Building the Kantorovich potential of four atoms on 9 sites of a body-centred cubic lattice

A finite lattice model has four atoms, at most one per site. With coordinates in units of 1/√3, the sites are A (1,1,0), B (1,3,0), C (4,0,1), D (0,2,1), E (2,2,1), F (2,4,1), G (1,3,2), H (3,3,2), J (2,4,3). The soft-core pair energy 200/(1 + r⁶/64) is rounded to w = 197, 193, 154, 113, 100, 40, 36, 22 at squared distances r² = 1, 4/3, 8/3, 11/3, 4, 19/3, 20/3, 8. The mean occupations are ρ = A 0.6, B 0.3, C 0.5, D 0.5, E 0.5, F 0.2, G 0.6, H 0.3, J 0.5. A plan is a mixture of configurations (lists of occupied sites) with these means, and V is the least mean repulsion of any plan. No quantum state with these occupations has less.

The pair energies are
    B   C   D   E   F   G   H   J
A 193 113 197 197 113 154 100  40
B      40 197 197 197 193 154 113
C          36 154  36  40 113  22
D             193 154 197 113 100
E                 193 197 197 154
F                     197 197 193
G                         193 197
H                             197

Given any potential u on the sites, call a configuration's repulsion minus its sum of u its net energy. If c is the lowest of the 126 net energies, averaging gives V ≥ c + Σ u_i ρ_i. Start from the Fermi–Amaldi potential, 3/4 of Σ_{j≠i} w_ij ρ_j, rounded: u = A 357, B 443, C 188, D 394, E 483, F 444, G 422, H 429, J 309. The lowest is BCDJ, with c = 508 − 443 − 188 − 394 − 309 = −826, so V ≥ −826 + 1504.8 = 678.8.

If every lowest configuration has at most k atoms in a set S, but ρ(S) > k, raising u on S by δ gains δ(ρ(S) − k), until a fuller configuration ties. Each step scans many sets for an S with a large gain. It lists the configurations that are lowest, then one that ties with them soonest and its present net energy.
1. S = AEGHJ has ρ = 2.5 but gets 1 from BCDJ. ADHJ has 3 there, at 747 − 357 − 394 − 429 − 309 = −742, so δ = 84/2 = 42. Now u = (399, 443, 188, 394, 525, 444, 464, 471, 351), c = −868, V ≥ 741.8.
2. S = DEG has ρ = 1.6 but gets 1 from ADHJ, BCDJ. CDFG has 2 there, at 660 − 188 − 394 − 444 − 464 = −830, so δ = 38. Now u = (399, 443, 188, 432, 563, 444, 502, 471, 351), c = −906, V ≥ 764.6.
3. S = ABDEFGJ has ρ = 3.2 but gets 3 from ADHJ, BCDJ, CDFG. AEGJ has 4 there, at 939 − 399 − 563 − 502 − 351 = −876, so δ = 30. Now u = (429, 473, 188, 462, 593, 474, 532, 471, 381), c = −996, V ≥ 770.6.
4. S = ABCEFH has ρ = 2.4 but gets 2 from ADHJ, AEGJ, BCDJ, CDFG. AEHJ has 3 there, at 885 − 429 − 593 − 471 − 381 = −989, so δ = 7. Now u = (436, 480, 195, 462, 600, 481, 532, 478, 381), c = −1010, V ≥ 773.4.
5. S = AC has ρ = 1.1 but gets 1 from ADHJ, AEGJ, AEHJ, BCDJ, CDFG. ACFG has 2 there, at 653 − 436 − 195 − 481 − 532 = −991, so δ = 19. Now u = (455, 480, 214, 462, 600, 481, 532, 478, 381), c = −1029, V ≥ 775.3.
6. S = ACDE has ρ = 2.1 but gets 2 from ACFG, ADHJ, AEGJ, AEHJ, BCDJ, CDFG. ADEJ has 3 there, at 881 − 455 − 462 − 600 − 381 = −1017, so δ = 12. Now u = (467, 480, 226, 474, 612, 481, 532, 478, 381), c = −1053, V ≥ 776.5.
7. S = ABCDEGH has ρ = 3.3 but gets 3 from ACFG, ADEJ, ADHJ, AEGJ, AEHJ, BCDJ, CDFG. AEGH has 4 there, at 1038 − 467 − 612 − 532 − 478 = −1051, so δ = 2. Now u = (469, 482, 228, 476, 614, 481, 534, 480, 381), c = −1059, V ≥ 777.1.

The lowest configurations can now be mixed into ρ, and such a plan attains the bound:
probability | configuration | repulsion | sum of u
0.3 | AEGH | 197 + 154 + 100 + 197 + 197 + 193 = 1038 | 2097
0.3 | BCDJ | 40 + 197 + 113 + 36 + 22 + 100 = 508 | 1567
0.1 | ACFG | 113 + 113 + 154 + 36 + 40 + 197 = 653 | 1712
0.1 | ADEJ | 197 + 197 + 40 + 193 + 100 + 154 = 881 | 1940
0.1 | AEGJ | 197 + 154 + 40 + 197 + 154 + 197 = 939 | 1998
0.1 | CDFG | 36 + 36 + 40 + 154 + 197 + 197 = 660 | 1719
Hence V = 0.3·1038 + 0.3·508 + 0.1·653 + 0.1·881 + 0.1·939 + 0.1·660 = 777.1, which is 226.06 below the mean field, Σ_{i<j} w_ij ρ_i ρ_j = 1003.16. Relative to that 226.06, the gap was 43% initially, 5.5% after step 2, 1.6% after step 4 and 0.27% after step 6.